A two-dimensional donor in a disc with a magnetic field and a flux line: local-energy bounds

In effective atomic units, H = ½(−i∇ + A)² − 1/r acts in the 2D continuum region r < 8, with ψ = 0 at r = 8. The vector potential A_φ = 0.025r + 0.5/r describes a uniform field B = 0.05 and a line of 0.5 flux quanta at the centre. States go as e^(imφ). The wave function is regular at r = 0. Bound E, the second level with m = −1, from both sides. Levels are counted within that sector.

Bounds, including intermediate ones, are rounded outwards (lower ones down, upper ones up). Gaps and shortfalls come from the printed numbers.

Here ½(m/r + A_φ)² = 0.125/r² − 0.0125 + 0.0003125r², so the kinetic energy has angular momentum 1/2. The terms −0.0125 + 0.0003125r² are at least −0.0125. Removing the wall at r = 8 lowers every level, to the Coulomb level n = 1/2 + 3/2 = 2, so E ≥ −1²/(2·2²) − 0.0125 = −0.1375. The tangent 1/r ≤ (1/8)/r² + 2 turns the empty cavity's Bessel order 1/2 into 0. That function's second positive zero exceeds 5.52, so E ≥ 5.52²/128 − 2 − 0.0125 ≥ −1.775.

Put r = 8x and write the radial function as r^(1/2) f(x). On 0 < x < 1,
  Hf = [−25x f″ − 50f′ − (400 + 40x − 64x³)f]/(3200x).
The boundary condition is f(1) = 0. Any such f with one simple node and a bounded local energy e = Hf/f is the second eigenfunction of H − e, with eigenvalue 0, so E lies between the extremes of e. The node is put at x = 7/29. For e to stay finite, f needs f′(0) = −8f(0) (the cusp), f″(1) = −2f′(1) and f″(7/29) = −(58/7)f′(7/29).

The simplest choice is f = 2281293 − 18250344x + 51128154x² − 72498488x³ + 52046793x⁴ − 14707408x⁵ = (1 − x)(7 − 29x)(325899 − 931140x + 1165149x² − 507152x³). Then e = (−16440615 − 12112500x + 44278094x² − 9826720x³ + 18642384x⁴ − 8114432x⁵)/(260719200 − 744912000x + 932119200x² − 405721600x³), which is least near x = 0.45 and greatest at x = 1, so −0.171 ≤ E ≤ 0.390.

Degree 6 allows:
  f = (1 − x)(7 − 29x)(4851 − 13860x + 18409x² − 11584x³ + 2668x⁴) = 33957 − 271656x + 768502x² − 1145752x³ + 969561x⁴ − 431984x⁵ + 77372x⁶,
  f′ = −271656 + 1537004x − 3437256x² + 3878244x³ − 2159920x⁴ + 464232x⁵,
  f″ = 1537004 − 6874512x + 11634732x² − 8639680x³ + 2321160x⁴,
  3200x·Hf = −7971180x + 47191040x² − 55046532x³ − 35392304x⁴ + 101954688x⁵ − 86997568x⁶ + 58957024x⁷ − 27646976x⁸ + 4951808x⁹,
  e = (−284685 + 221300x + 351576x² − 372720x³ + 267864x⁴ − 185344x⁵ + 42688x⁶)/(3880800 − 11088000x + 14727200x² − 9267200x³ + 2134400x⁴).
Expand both polynomials in x^j(1 − x)^(6 − j):
j | numerator | denominator | ratio
0 | −284685 | 3880800 | −0.073
1 | −1486810 | 12196800 | −0.122
2 | −2812199 | 17499200 | −0.161
3 | −2447116 | 16377600 | −0.149
4 | −798115 | 10028000 | −0.080
5 | 36918 | 3220800 | 0.011
6 | 40679 | 387200 | 0.105
The denominators are positive, so f has no other zero and e is a weighted mean of the ratios. Rows 2 and 6, rounded outwards, prove −0.161 ≤ E ≤ 0.106.

Degree 8 does better:
  f = (1 − x)(7 − 29x)(7252 − 20720x + 29798x² − 27737x³ + 17402x⁴ − 6671x⁵ + 1160x⁶) = 50764 − 406112x + 1164814x² − 1867767x³ + 1984488x⁴ − 1477542x⁵ + 752934x⁶ − 235219x⁷ + 33640x⁸,
  f′ = −406112 + 2329628x − 5603301x² + 7937952x³ − 7387710x⁴ + 4517604x⁵ − 1646533x⁶ + 269120x⁷,
  f″ = 2329628 − 11206602x + 23813856x² − 29550840x³ + 22588020x⁴ − 9879198x⁵ + 1883840x⁶,
  3200x·Hf = −14307860x + 110648980x² − 288480864x³ + 363080812x⁴ − 204395324x⁵ − 32302408x⁶ + 130425472x⁷ − 98609928x⁸ + 46842176x⁹ − 15054016x¹⁰ + 2152960x¹¹,
  e = (−510995 + 1323775x − 1377923x² + 396500x³ + 447848x⁴ − 493082x⁵ + 266832x⁶ − 106736x⁷ + 18560x⁸)/(5801600 − 16576000x + 23838400x² − 22189600x³ + 13921600x⁴ − 5336800x⁵ + 928000x⁶).
Expand both polynomials in x^j(1 − x)^(8 − j):
j | numerator | denominator | ratio
0 | −510995 | 5801600 | −0.08808
1 | −2764185 | 29836800 | −0.09264
2 | −6419358 | 70251200 | −0.09138
3 | −8687483 | 97634400 | −0.08898
4 | −7676022 | 86501600 | −0.08874
5 | −4578745 | 49951200 | −0.09166
6 | −1737756 | 18476000 | −0.09405
7 | −367499 | 3995200 | −0.09199
8 | −35221 | 387200 | −0.09096
Rows 6 and 0, rounded outwards, prove −0.09406 ≤ E ≤ −0.08807. Subdivision sharpens that to −0.09218 ≤ E ≤ −0.08807, with e least near x = 0.84.

The next level in the sector is Δ ≈ 0.332 higher. Polynomials that share a numerical solution's node, near x = 0.2415, are fitted to flatten e about its energy. Checked exactly, they give:
degree | lower | upper | gap/Δ | seconds
7 | −0.0945 | −0.0859 | 0.026 | 0.01
9 | −0.09083 | −0.09064 | 5.7e-4 | 0.02
11 | −0.0907494 | −0.0907471 | 6.9e-6 | 0.02
13 | −0.090748310 | −0.090748283 | 8.1e-8 | 0.04

At E ≈ −0.09075 the eigenfunction's series begins 1 − 8x + 23.0x² − 37.3x³ + 41.5x⁴ − 35.3x⁵, and f/50764 begins 1 − 8x + 22.9x² − 36.8x³ + 39.1x⁴ − 29.1x⁵. The printed f of degree 8 has ⟨r⟩ ≈ 4.265, against 4.269 for the eigenfunction (both uncertified). Its bounds are 0.012 Δ apart, while its mean energy is only 2.7e-6 Δ above E (from unrounded values). With the node held at 7/29, the fit of degree 13 gives only −0.0910 ≤ E ≤ −0.0896, a gap of 0.0042 Δ. The comparison bounds fall short of the best upper bound by 0.14 Δ (free atom) and 5.1 Δ (inverse-square tangent).

Local-energy bounds on the same level with ∂ψ/∂r = −σψ at r = 8:
σ | lower | upper
0 | −0.15090 | −0.15089
0.1 | −0.14042 | −0.14041
1 | −0.10840 | −0.10839
∞ (ψ = 0) | −0.09075 | −0.09074